Band bottom of a hexagonal array of antidots with space group P3₁21

A particle in the infinite continuum has H = −∇²/(4π²) + V. The cell is spanned by two unit vectors 120° apart and a perpendicular one of length 1. With centres in fractional coordinates, V = 3 in balls of radius 0.29 centred at (0, 0.65, 2/3), (0.35, 0.35, 0) and (0.65, 0, 1/3); and V = 0 elsewhere. Bound its least energy E₀.

Bounds are rounded outwards (lower ones down, upper ones up), and each term in a sum's upper bound is rounded up. Percentage widths come from the printed numbers.

The balls fill f = 3×(4π/3)×0.29³/(√3/2) ≈ 0.353894 of the cell. So ⟨V⟩ ≈ 1.06168, its variance is σ² ≈ 2.058, and 0 ≤ E₀ ≤ 1.062. Wave vectors are listed in the reciprocal basis, so exp(2πi G·r) is periodic for integers G = (h, j, l), and |G|² = (4/3)[h² + hj + j² + 0.75l²]. The ground state is periodic, and every wave but the constant has kinetic energy t = |G|² ≥ 1. Temple's bound fails, since 1 doesn't exceed ⟨V⟩. Capping all those t at 1 lowers H to 1 + V minus the projector on the constant. So E is a lower bound if 1 + V − E is positive, with harmonic mean at least 1. At E = 0.285 that mean is 1/(0.353894/3.715 + 0.646106/0.715) ≈ 1.0011.

The Fourier coefficients are V(G) = V f F S, where F = 3(sin x − x cos x)/x³ at x = 2π|G| × radius, and S is the mean of exp(−2πi G·r) over the centres. Let w sum |V(G)|² over a set of equivalent G, so that by Parseval the w total σ². Among the first shells, it vanishes for (0, 0, 1) and (0, 0, 2). Off the constant, H ≥ t, so by the Schur complement any E below 1 with Σ w/(t − E) ≤ ⟨V⟩ − E is a lower bound. Try E = 0.315, with F and w calculated from unrounded values:

G | count | t | x | F | S | w | w/(t − 0.315) ≤
(1, 0, 0) | 6 | 4/3 | 2.10 | 0.622 | −0.059 | 0.00896 | 0.0088
(1, 0, 1) | 6 | 7/3 | 2.78 | 0.411 | −0.031 + 0.054i | 0.00443 | 0.0022
(0, 1, 1) | 6 | 7/3 | 2.78 | 0.411 | −0.498 − 0.863i | 1.13655 | 0.5632
(1, 1, 0) | 6 | 4 | 3.64 | 0.168 | −0.495 + 0.856i | 0.1869 | 0.0508
(1, 1, 1) | 12 | 5 | 4.07 | 0.072 | 0.093 + 0.047i | 0.000763 | 0.0002
(2, 0, 0) | 6 | 16/3 | 4.21 | 0.047 | 0.127 | 0.000238 | 0.0001
(1, 0, 2) | 6 | 16/3 | 4.21 | 0.047 | −0.498 − 0.863i | 0.0146 | 0.0030
(0, 1, 2) | 6 | 16/3 | 4.21 | 0.047 | −0.031 + 0.054i | 5.68×10⁻⁵ | 0.0001

The remaining 0.7055, or 34% of σ², has t ≥ 19/3 and adds at most 0.1173. The total, 0.7457, is under ⟨V⟩ − E ≥ 0.7466, so E₀ ≥ 0.315, which beats 0.285.

Now keep all waves below t = Λ, and write [g] for a function's matrix in them. Schur's bound subtracts ([V²] − [V]²)/(Λ − E) from [V]. Capping the kinetic energy at Λ replaces [V] by [1/(Λ + V − E)]⁻¹ − Λ + E, since a positive g is at least [1/g]⁻¹. Either way, E is a lower bound if t plus that matrix has no eigenvalue below E.

waves | Λ | Ritz (upper) | Schur | capped | width/(⟨V⟩ − E₀) | time
1 | 1 | 1.07 | −0.41 | 0.28 | 192% | 3 ms
21 | 4 | 0.69 | 0.51 | 0.57 | 29% | 4 ms
59 | 19/3 | 0.678 | 0.575 | 0.604 | 18% | 9 ms
145 | 12 | 0.660 | 0.627 | 0.631 | 7.0% | 44 ms
405 | 25 | 0.6529 | 0.6423 | 0.6430 | 2.4% | 0.6 s
1057 | 44 | 0.6502 | 0.6461 | 0.6462 | 0.97% | 12 s

So 0.6462 ≤ E₀ ≤ 0.6502. The table's percentages take ⟨V⟩ − E₀ as 0.41148. From 145 waves on, the width falls about as Λ^−1.5. The Ritz state has kinetic energy 0.27, and 13% of its weight in the balls, which fill 35%.

Second-order perturbation theory has Σw/t ≈ 0.0067 + 0.0019 + 0.4871 + 0.0467 + 0.0002 + 4×10⁻⁵ + 0.0027 + 1×10⁻⁵, plus at most 0.1114. Its energy, in [0.404, 0.517], is provably too low.

At other strengths:

V scaled by | ⟨V⟩ | capped, one wave | E₀ from 405 waves
−1 | −1.062 | −2.436 | [−1.695, −1.681]
0.25 | 0.265 | 0.167 | [0.2313, 0.2322]
1 | 1.062 | 0.285 | [0.6430, 0.6529]
4 | 4.247 | 0.335 | [1.123, 1.182]